Three-index conditions on a few orbitals: vinylallene (C₅H₆) with C4–C5 at 2.6 Å, (8e, 8o)

The model geometry is Cs, with these bond lengths in Å: C1–C2 1.33; C2–C3 1.45; C3–C4 1.31; C4–C5 1.29; C1–H1 1.08; C1–H2 1.08; C2–H3 1.08; C3–H4 1.08; C5–H5, C5–H6 1.08. Angles: C3–C4–C5 180°, C4–C3–C2 123°, C1–C2–C3 123°, H4–C3–C2 117°, H3–C2–C3 116°, H1–C1–C2 122°, H2–C1–C2 122°, H5–C5–C4 122°. Dihedrals: H5–C5–C3–C2 −90°, C4–C3–C2–C1 180°, H4–C3–C2–C1 0°, H3–C2–C3–C4 0°, H1–C1–C2–C3 0°, H2–C1–C2–C3 180°. From there C4–C5 is set to 2.6 Å, the pieces moving rigidly. H is the Coulomb Hamiltonian of 8 electrons in the 8 natural orbitals of a ¹A′ CASSCF/6-31G solution, with 14 inner orbitals (12 a′, 2 a″) kept full. This finite model is defined by its integrals in double precision, and its lower bounds say nothing about the continuum.

Orbitals (Cs labels; main atomic weights):
1 (a′): σ(C3–C4); C3 2p 39%, C4 2s 36%
2 (a″): π(C3–C4); C4 2p 48%, C3 2p 48%
3 (a′): σ(C4–C5); C5 2p 35%, C4 2p 32%, C4 2s 22%
4 (a′): π(C4–C5); C5 2p 52%, C4 2p 44%
5 (a′): π*(C4–C5); C4 2p 49%, C5 2p 47%
6 (a′): σ*(C4–C5); C5 2p 40%, C4 2p 22%, C4 2s 21%
7 (a″): π*(C3–C4); C4 2p 52%, C3 2p 44%
8 (a′): σ*(C3–C4); C4 2p 29%, C3 2p 26%, C3 2s 23%

The determinant Φ with occupations |22220000⟩ lies at −192.2115 hartree. E is H's lowest singlet eigenvalue, in millihartree (mEh) from there, and −E will be called the correlation energy. On which orbitals must T1 and T2′ be imposed to mend the DQG lower bound?

Energy bounds are rounded outwards (lower ones down, upper ones up). The gaps and percentages that follow come from the printed numbers.

⟨H⟩ is linear in the one- and two-electron density matrices (the moments), so its minimum under conditions that every state obeys is a lower bound, here certified in interval arithmetic. The minimizing moments are called the optimum. With annihilators a, occupations n = a†a and their total N, ⟨B†B⟩ ≥ 0 for any linear combination B of monomials aa (D), a†a† (Q) or a†a (G). For aaa (T1) or a†aa (T2), the three-electron terms cancel in ⟨B†B + BB†⟩ ≥ 0. T2′ is ⟨B†B + CC†⟩ ≥ 0, where C is of type a†aa and B adds single annihilators to it. The moments are spin-invariant, and obey the sum rules ⟨X(N − 8)⟩ = ⟨XS_z⟩ = 0 for X = 1 or a†a.

Full CI (924 ¹A′ functions) gives a state Ψ with the leading weights |22220000⟩ 0.428, |22202000⟩ 0.222, |22111100⟩ 0.133, |22020200⟩ 0.071, |22002200⟩ 0.059, |20220020⟩ 0.015 and occupations 1.981, 1.889, 1.559, 1.229, 0.763, 0.451, 0.112, 0.016. With such a weight, Φ may lie well above the Hartree–Fock determinant, which would make relative gaps look smaller. Ψ proves E ≤ −331.521 and is numerically exact, so a lower bound's gap to that is its own slack. DQG gives E ≥ −360.6 in 0.3 s, a gap of 29.079 mEh, or 8.8% of the correlation energy.

Restricted to k orbitals, T1 and T2′ are matrices with one row for each operator, or k(2k² − k + 1) spin-adapted rows. The DQG optimum, with (uncertified) occupations 1.971, 1.839, 1.622, 1.254, 0.654, 0.506, 0.128, 0.025, violates them by over 10⁻⁵ on 8 of the 28 pairs, 44 of the 56 triples and 69 of the 70 quadruples of orbitals. An eigenvalue is the least value of a condition's mean square over B with coefficients of norm 1. Each line below adds the conditions on one of the most violated sets to DQG, or on all sets of a size at once, as separate matrices.
orbitals | rows | lowest eigenvalue | E ≥ | DQG gap closed
{4,5} | 14 | −0.011 | −360.5 | 0.3%
{2,7} | 14 | −0.010 | −360.0 | 2.1%
{3,4,5} | 48 | −0.048 | −359.9 | 2.4%
{4,5,6} | 48 | −0.029 | −359.8 | 2.8%
{3,4,6} | 48 | −0.023 | −360.0 | 2.1%
{3,4,5,6} | 116 | −0.074 | −356.0 | 16%
{1,3,4,5} | 116 | −0.051 | −359.6 | 3.4%
{3,4,5,8} | 116 | −0.050 | −359.7 | 3.1%
{3,4,5,7} | 116 | −0.049 | −359.5 | 3.8%
all pairs | 392 | – | −359.6 | 3.4%
all triples | 2688 | – | −357.3 | 11%
all quadruples | 8120 | – | −347.28 | 46%

Now grow the best of those quadruples, 3 [σ(C4–C5)], 4 [π(C4–C5)], 5 [π*(C4–C5)] and 6 [σ*(C4–C5)], by adding each time the orbital that exposes the lowest eigenvalue. The DQG optimum violates T1 on the set. Take B₁ = a₆↓a₆↑a₅↑ and B₂ = a₅↑a₄↓a₄↑ (braces are anticommutators).
rounded mean of | Ψ | DQG
{B₁†, B₁} = n₅↑n₆↑n₆↓ + (1−n₅↑)(1−n₆↑)(1−n₆↓) = 1 − n₅↑ − n₆↑ − n₆↓ + n₅↑n₆↑ + n₅↑n₆↓ + n₆↑n₆↓ | 0.520 | 0.538
{B₂†, B₂} = n₄↑n₄↓n₅↑ + (1−n₄↑)(1−n₄↓)(1−n₅↑) | 0.004 | −0.005
{B₁†, B₂} = [n₅↑ + (1−n₅↑)]a†₆↑a†₆↓a₄↓a₄↑ = a†₆↑a†₆↓a₄↓a₄↑ | −0.045 | −0.100
The last column's −0.005 for B₂ is already impossible, and the cross term makes it worse. For B = B₁ + 4B₂, ⟨B†B + BB†⟩ = 0.538 − 16×0.005 − 8×0.100 = −0.342, against 0.224 in Ψ.
The DQG optimum violates T2′ on the set. Take B₁ = a†₄↓a₆↑a₅↑, B₂ = a†₅↓a₅↑a₃↑ and B₃ = a†₅↓a₆↑a₅↑.
rounded mean of | Ψ | DQG
{B₁†, B₁} = (1−n₄↓)n₅↑n₆↑ + n₄↓(1−n₅↑)(1−n₆↑) = n₄↓ − n₄↓n₅↑ − n₄↓n₆↑ + n₅↑n₆↑ | 0.526 | 0.546
{B₂†, B₂} = n₃↑n₅↑(1−n₅↓) + (1−n₃↑)(1−n₅↑)n₅↓ | 0.047 | 0.057
{B₃†, B₃} = n₅↑(1−n₅↓)n₆↑ + (1−n₅↑)n₅↓(1−n₆↑) | 0.021 | 0.001
{B₁†, B₂} = −[n₅↑ + (1−n₅↑)]a†₅↓a†₆↑a₄↓a₃↑ = −a†₅↓a†₆↑a₄↓a₃↑ | 0.128 | 0.162
{B₁†, B₃} = −[n₅↑n₆↑ − (1−n₅↑)(1−n₆↑)]a†₅↓a₄↓ = (1 − n₅↑ − n₆↑)a†₅↓a₄↓ | −0.007 | 0.038
{B₂†, B₃} = −[n₅↑(1−n₅↓) − (1−n₅↑)n₅↓]a†₃↑a₆↑ = −(n₅↑ − n₅↓)a†₃↑a₆↑ | −0.005 | −0.023
For B = B₁ − 2B₂ − 2B₃, the last column gives ⟨B†B + BB†⟩ = 0.546 + 4×0.057 + 4×0.001 − 4×0.162 − 4×0.038 − 8×0.023 = −0.206, against 0.274 in Ψ. With 116 rows on {3,4,5,6} (0.4 s), E ≥ −356.0: 16% of the DQG gap is closed.

Adding orbital 1, 2, 7 or 8 would expose an eigenvalue of −0.013, −0.016, −0.014 or −0.010, so 2 [π(C3–C4)] is next. The previous optimum violates T1 on the enlarged set. Take B₁ = a₄↓a₄↑a₂↑ and B₂ = a₅↓a₅↑a₂↑.
rounded mean of | Ψ | optimum
{B₁†, B₁} = n₂↑n₄↑n₄↓ + (1−n₂↑)(1−n₄↑)(1−n₄↓) = 1 − n₂↑ − n₄↑ − n₄↓ + n₂↑n₄↑ + n₂↑n₄↓ + n₄↑n₄↓ | 0.525 | 0.523
{B₂†, B₂} = n₂↑n₅↑n₅↓ + (1−n₂↑)(1−n₅↑)(1−n₅↓) | 0.313 | 0.254
{B₁†, B₂} = [n₂↑ + (1−n₂↑)]a†₄↑a†₄↓a₅↓a₅↑ = a†₄↑a†₄↓a₅↓a₅↑ | −0.400 | −0.371
In the last column the cross term's size exceeds the Cauchy–Schwarz limit √(0.523×0.254) = 0.364. For B = 2B₁ + 3B₂, ⟨B†B + BB†⟩ = 4×0.523 + 9×0.254 − 12×0.371 = −0.074, against 0.117 in Ψ.
The previous optimum violates T2′ on the enlarged set. Take B₁ = a†₆↑a₅↑a₂↑, B₂ = a†₆↓a₅↓a₂↑, B₃ = a†₃↓a₄↓a₂↑ and B₄ = a†₃↑a₄↑a₂↑.
rounded mean of | Ψ | optimum
{B₁†, B₁} = n₂↑n₅↑(1−n₆↑) + (1−n₂↑)(1−n₅↑)n₆↑ = n₆↑ + n₂↑n₅↑ − n₂↑n₆↑ − n₅↑n₆↑ | 0.2998 | 0.2326
{B₂†, B₂} = n₂↑n₅↓(1−n₆↓) + (1−n₂↑)(1−n₅↓)n₆↓ | 0.3016 | 0.2265
{B₃†, B₃} = n₂↑(1−n₃↓)n₄↓ + (1−n₂↑)n₃↓(1−n₄↓) | 0.1542 | 0.1239
{B₄†, B₄} = n₂↑(1−n₃↑)n₄↑ + (1−n₂↑)n₃↑(1−n₄↑) | 0.1550 | 0.1195
{B₁†, B₂} = −[n₂↑ + (1−n₂↑)]a†₅↑a†₆↓a₆↑a₅↓ = −a†₅↑a†₆↓a₆↑a₅↓ | 0.0585 | 0.0636
{B₁†, B₃} = [n₂↑ + (1−n₂↑)]a†₃↓a†₅↑a₆↑a₄↓ = a†₃↓a†₅↑a₆↑a₄↓ | 0.1660 | 0.1350
{B₁†, B₄} = [n₂↑ + (1−n₂↑)]a†₃↑a†₅↑a₆↑a₄↑ = a†₃↑a†₅↑a₆↑a₄↑ | 0.1057 | 0.1066
{B₂†, B₃} = [n₂↑ + (1−n₂↑)]a†₃↓a†₅↓a₆↓a₄↓ = a†₃↓a†₅↓a₆↓a₄↓ | 0.1057 | 0.1066
{B₂†, B₄} = [n₂↑ + (1−n₂↑)]a†₃↑a†₅↓a₆↓a₄↑ = a†₃↑a†₅↓a₆↓a₄↑ | 0.1660 | 0.1350
{B₃†, B₄} = −[n₂↑ + (1−n₂↑)]a†₃↑a†₄↓a₄↑a₃↓ = −a†₃↑a†₄↓a₄↑a₃↓ | 0.0584 | 0.0616
For B = 2B₁ + 2B₂ − 3B₃ − 3B₄, the last column gives ⟨B†B + BB†⟩ = 4×0.2326 + 4×0.2265 + 9×0.1239 + 9×0.1195 + 8×0.0636 − 12×0.1350 − 12×0.1066 − 12×0.1066 − 12×0.1350 + 18×0.0616 = −0.1538, against 0.1868 in Ψ. With 230 rows on {2,3,4,5,6} (0.4 s), E ≥ −355.0: 19% of the DQG gap is closed.

Adding orbital 1, 7 or 8 would expose an eigenvalue of −0.012, −0.036 or −0.012, so 7 [π*(C3–C4)] is next. The previous optimum violates T1 on the enlarged set. For B = a₇↑a₂↓a₂↑, {B†, B} = n₂↑n₂↓n₇↑ + (1−n₂↑)(1−n₂↓)(1−n₇↑) = 1 − n₂↑ − n₂↓ − n₇↑ + n₂↑n₂↓ + n₂↑n₇↑ + n₂↓n₇↑ has the mean 0.001 in Ψ, but −0.009 in that optimum.
The previous optimum violates T2′ on the enlarged set. Take B₁ = a†₅↓a₇↑a₄↑ and B₂ = a†₇↓a₇↑a₂↑.
rounded mean of | Ψ | optimum
{B₁†, B₁} = n₄↑(1−n₅↓)n₇↑ + (1−n₄↑)n₅↓(1−n₇↑) = n₅↓ − n₄↑n₅↓ + n₄↑n₇↑ − n₅↓n₇↑ | 0.359 | 0.317
{B₂†, B₂} = n₂↑n₇↑(1−n₇↓) + (1−n₂↑)(1−n₇↑)n₇↓ | 0.022 | 0.009
{B₁†, B₂} = −[n₇↑ + (1−n₇↑)]a†₄↑a†₇↓a₅↓a₂↑ = −a†₄↑a†₇↓a₅↓a₂↑ | −0.061 | −0.068
In the last column the cross term's size exceeds the Cauchy–Schwarz limit √(0.317×0.009) = 0.053. For B = B₁ + 4B₂, ⟨B†B + BB†⟩ = 0.317 + 16×0.009 − 8×0.068 = −0.083, against 0.223 in Ψ. With 402 rows on {2,3,4,5,6,7} (0.6 s), E ≥ −349.83: 37% of the DQG gap is closed.

Adding orbital 1 or 8 would expose an eigenvalue of −0.017 or −0.013, so 1 [σ(C3–C4)] is next. With 644 rows on {1,2,3,4,5,6,7} (1.4 s), E ≥ −345.06: 53% of the DQG gap is closed.

Orbital 8 [σ*(C3–C4)] comes last. With 968 rows on {1,2,3,4,5,6,7,8} (3.8 s), E ≥ −333.501: 93% of the DQG gap is closed, and 1.980 mEh (0.60% of the correlation energy) is left.

Leaving one orbital out loses part of the full gain, from DQG to T1 and T2′ on all orbitals:
orbital | occupation in Ψ | E ≥ | share of the full gain lost
1 [σ(C3–C4)] | 1.981 | −346.59 | 48%
2 [π(C3–C4)] | 1.889 | −344.45 | 40%
3 [σ(C4–C5)] | 1.559 | −348.43 | 55%
4 [π(C4–C5)] | 1.229 | −344.67 | 41%
5 [π*(C4–C5)] | 0.763 | −344.55 | 41%
6 [σ*(C4–C5)] | 0.451 | −347.80 | 53%
7 [π*(C3–C4)] | 0.112 | −344.41 | 40%
8 [σ*(C3–C4)] | 0.016 | −345.06 | 43%

So 7 of the 8 orbitals, with 67% of the rows, bring 57% of what all 8 gain.